Band bottom of a tetragonal array of quantum dots with space group P4/mmm

A particle in the infinite continuum has H = −∇²/(4π²) + V. The cell is spanned by perpendicular vectors of lengths 1, 1 and 1.5. With centres in fractional coordinates, V = −0.3 in a ball of radius 0.4 centred at (0, 0, 0); and V = 0 elsewhere. Bound its least energy E₀.

Bounds are rounded outwards (lower ones down, upper ones up), and each term in a sum's upper bound is rounded up. Percentage widths come from the printed numbers.

The balls fill f = (4π/3)×0.4³/1.5 ≈ 0.17872 of the cell. So ⟨V⟩ ≈ −0.05362, its variance is σ² ≈ 0.01321, and −0.3 ≤ E₀ ≤ −0.0536. Wave vectors are listed in the reciprocal basis, so exp(2πi G·r) is periodic for integers G = (h, j, l), and |G|² = h² + j² + (4/9)l². The ground state is periodic, and every wave but the constant has kinetic energy t = |G|² ≥ 4/9. Temple's bound is ⟨V⟩ − σ²/(4/9 − 0.3 − ⟨V⟩) ≥ −0.1204. Capping all those t at 4/9 lowers H to 4/9 + V minus 4/9 times the projector on the constant. So E is a lower bound if 4/9 + V − E is positive, with harmonic mean at least 4/9. At E = −0.0983 that mean is 1/(0.17872/(4/9 − 0.2017) + 0.82128/(4/9 + 0.0983)) ≈ 0.44455.

The Fourier coefficients are V(G) = V f F S, where F = 3(sin x − x cos x)/x³ at x = 2π|G| × radius, and S is the mean of exp(−2πi G·r) over the centres. Let w sum |V(G)|² over a set of equivalent G, so that by Parseval the w total σ². Off the constant, H ≥ t − 0.3, so by the Schur complement any E below 13/90 with Σ w/(t − 0.3 − E) ≤ ⟨V⟩ − E is a lower bound. Try E = −0.0756, with F and w calculated from unrounded values:

G | count | t | x | F | S | w | w/(t − 0.2244) ≤
(0, 0, 1) | 2 | 4/9 | 1.68 | 0.746 | 1 | 0.003200 | 0.01455
(1, 0, 0) | 4 | 1 | 2.51 | 0.495 | 1 | 0.002821 | 0.00364
(1, 0, 1) | 8 | 13/9 | 3.02 | 0.340 | 1 | 0.002651 | 0.00218
(0, 0, 2) | 2 | 16/9 | 3.35 | 0.245 | 1 | 0.000344 | 0.00023
(1, 1, 0) | 4 | 2 | 3.55 | 0.191 | 1 | 0.000418 | 0.00024
(1, 1, 1) | 8 | 22/9 | 3.93 | 0.102 | 1 | 0.000239 | 0.00011
(1, 0, 2) | 8 | 25/9 | 4.19 | 0.050 | 1 | 5.78×10⁻⁵ | 0.00003
(1, 1, 2) | 8 | 34/9 | 4.88 | −0.047 | 1 | 5.07×10⁻⁵ | 0.00002

The remaining 0.00343, or 26% of σ², has t ≥ 4 and adds at most 0.00091. The total, 0.02191, is under ⟨V⟩ − E ≥ 0.02198, so E₀ ≥ −0.0756, which beats −0.0983.

In real space, cut out a ball of radius 0.5 around each dot, with a free (Neumann) wall, which can only lower the energy. These don't overlap, and H ≥ 0 between them. At E = −0.1603 the radial solution sin(qr)/r has q ≈ 2.3484, no node, and u′/u ≈ −0.783 at r = 0.4. The outer solution, with decay rate 2.516 and no slope at the wall, has the lower value −0.784 there. Joined, they make a positive u with Hu ≥ Eu, so E₀ ≥ −0.1603, which is no better than −0.0756.

Now keep all waves below t = Λ, and write [g] for a function's matrix in them. Schur's bound subtracts ([V²] − [V]²)/(Λ − 0.3 − E) from [V]. Capping the kinetic energy at Λ replaces [V] by [1/(Λ + V − E)]⁻¹ − Λ + E, since a positive g is at least [1/g]⁻¹. Either way, E is a lower bound if t plus that matrix has no eigenvalue below E.

waves | Λ | Ritz (upper) | Schur | capped | width/(⟨V⟩ − E₀) | time
1 | 4/9 | −0.053 | −0.107 | −0.099 | 307% | 5 ms
17 | 2 | −0.0675 | −0.0709 | −0.0706 | 21% | 7 ms
45 | 4 | −0.0682 | −0.0694 | −0.0694 | 8.0% | 11 ms
145 | 76/9 | −0.06852 | −0.06884 | −0.06884 | 2.1% | 47 ms
375 | 16 | −0.06857 | −0.06871 | −0.06870 | 0.87% | 0.4 s
1009 | 265/9 | −0.068601 | −0.068650 | −0.068650 | 0.33% | 3.7 s

So −0.068650 ≤ E₀ ≤ −0.068601. The table's percentages take ⟨V⟩ − E₀ as 0.014981. From 145 waves on, the width falls about as Λ^−1.5. The Ritz state has kinetic energy 0.017, and 29% of its weight in the balls, which fill 18%.

Second-order perturbation theory has Σw/t ≈ 0.00720 + 0.00282 + 0.00184 + 0.00019 + 0.00021 + 0.00010 + 0.00002 + 0.00001, plus at most 0.00086. Its energy, in [−0.0669, −0.0660], is provably too high.

At other strengths:

V scaled by | ⟨V⟩ | capped, one wave | E₀ from 375 waves
−1 | 0.0536 | 0.0335 | [0.04284, 0.04292]
0.25 | −0.0134 | −0.0155 | [−0.01424, −0.01423]
1 | −0.0536 | −0.0983 | [−0.06870, −0.06857]
4 | −0.2145 | −0.8657 | [−0.5170, −0.5145]